The Ising ferromagnet in a field on the Shastry–Sutherland lattice, from its Lee–Yang zeros

The infinite Shastry–Sutherland lattice has sites A, B, C and D in each cell (r₁,r₂). The bonds are A–B, A–B(−1,0), A–C, A–C(0,−1), A–D(−1,−1), B–C, B–D, B–D(0,−1), C–D, C–D(−1,0) and their translates, where a bare letter means cell 0. Relative to all spins up, each bond of unlike spins has weight u = e^(−2βJ) = 3/5, and each down spin z = e^(−2βh) = 1/3. Bound p = lim (ln Z)/N per site.

Bounds, including that on the zeros' angle, are rounded outwards (lower ones down, upper ones up). Gaps come from the printed numbers.

By Lee and Yang all zeros lie at z = e^(iθ), so p is the mean of g(x) = ½ ln(4/9 + (1/3)x) over x = 2 − 2cos θ in [0, 4], and g's derivatives alternate in sign. The cluster expansion p = Σ bₖzᵏ gives cₖ = ⟨cos kθ⟩ = −k bₖ, and then ⟨x⟩ = 2 − 2c₁, ⟨x²⟩ = 6 − 8c₁ + 2c₂, and so on.

A cell has four sites of coordination 5, ten bonds, four triangles and four four-rings. Expanding the density of down spins on Weitz's tree of self-avoiding walks gives:
b₁ = u⁵, so c₁ = −243/3125
b₂ = (5/2)u⁸ − 3u¹⁰, so c₂ ≈ −0.04770
b₃ = u⁹ + 7u¹¹ − 22u¹³ + (43/3)u¹⁵, so c₃ ≈ −0.04044
b₄ = (1/2)u¹⁰ + (15/2)u¹² + 9u¹⁴ − (473/4)u¹⁶ + (369/2)u¹⁸ − (167/2)u²⁰, so c₄ ≈ −0.03491
b₅ = 9u¹³ + 26u¹⁵ − 75u¹⁷ − 449u¹⁹ + 1507u²¹ − 1561u²³ + (2716/5)u²⁵, so c₅ ≈ −0.03100
b₆ = 8u¹⁴ + 54u¹⁶ − 30u¹⁸ − 713u²⁰ − 600u²² + (53801/6)u²⁴ − 17291u²⁶ + 13397u²⁸ − 3792u³⁰, so c₆ ≈ −0.02923
The next cₖ are about −0.0275, −0.0258, −0.0245.

For k = 0, 1, …, the moments mₖ = ⟨xᵏ⟩ begin 1, 6736/3125, then about 6.52668, 21.8413, 76.6150, 276.214. The means of (4 − x)xᵏ begin 5764/3125, then about 2.09540, 4.26545, 10.7500, 30.2460. These means, and the rules and series below, use the unrounded cₖ.

A Gauss, Radau or Lobatto rule replaces the spectrum by a few weighted nodes with the same moments up to order K, fixing none, one or both ends of x's range as nodes. The others are the roots of a polynomial that is orthogonal under the weight which vanishes at those ends. The rule integrates a Hermite interpolant of g, whose remainder has one sign, so rules with a node at 0 give lower bounds and the others upper bounds.
K = 1: Lobatto gives 0.4611 g(0) + 0.5389 g(4) ≈ −0.187 + 0.155, so p ≥ −0.032.
   Gauss gives g(2.156), so p ≤ 0.076.
K = 2: Radau gives 0.2881 g(0) + 0.7119 g(3.028) ≈ −0.117 + 0.133, so p ≥ 0.016.
   Radau gives 0.6440 g(1.136) + 0.3560 g(4) ≈ −0.0627 + 0.1024, so p ≤ 0.040.
K = 3: Lobatto gives 0.2038 g(0) + 0.52402 g(2.0356) + 0.2722 g(4) ≈ −0.08263 + 0.03039 + 0.07831, so p ≥ 0.0260.
   Gauss, from the roots of x² − 4.1336x + 2.3834, gives 0.4677 g(0.6927) + 0.5323 g(3.441) ≈ −0.0918 + 0.1237, so p ≤ 0.0319.
K = 4: Radau, from the roots of x² − 5.0414x + 5.1321, gives 0.15431 g(0) + 0.41209 g(1.4153) + 0.4336 g(3.626) ≈ −0.06257 − 0.01803 + 0.10898, so p ≥ 0.0283.
   Radau, from the roots of x² − 3.1323x + 1.2458, gives 0.3633 g(0.4675) + 0.4203 g(2.665) + 0.2164 g(4) ≈ −0.0927 + 0.0604 + 0.0623, so p ≤ 0.0300.

Gaps are relative to the last row's midpoint, p ≈ 0.0292.
K | p ≥ | p ≤ | gap/p
5 | 0.02898 | 0.02941 | 1.5%
6 | 0.02914 | 0.02927 | 0.45%
7 | 0.029192 | 0.029228 | 0.12%
8 | 0.029206 | 0.029217 | 0.038%
9 | 0.0292100 | 0.0292132 | 0.011%
These rules and 9 exact moments took 1 s. Up to K = 1 the lower rules don't beat the trivial p ≥ 0. The cluster expansion begins with about 0.02592 + 0.002650 + 0.0004992 + 0.0001077 ≈ 0.02918. Over a range of z, until the bounds grow wide, K = 8 gives:
z | p ≥ | p ≤
1/10 | 0.008028 | 0.008029
1/4 | 0.021182 | 0.021184
1/3 | 0.029206 | 0.029217
1/2 | 0.04718 | 0.04757
3/4 | 0.076 | 0.089

The magnetization is M = ⟨(8/9)/(4/9 + (1/3)x)⟩. That function's derivatives have the opposite signs, so the K = 9 rules swap sides and give 0.933302 ≤ M ≤ 0.933364. The lowest node of the upper rule for p, x = 0.139, proves that zeros come within 0.376 radians of z = 1.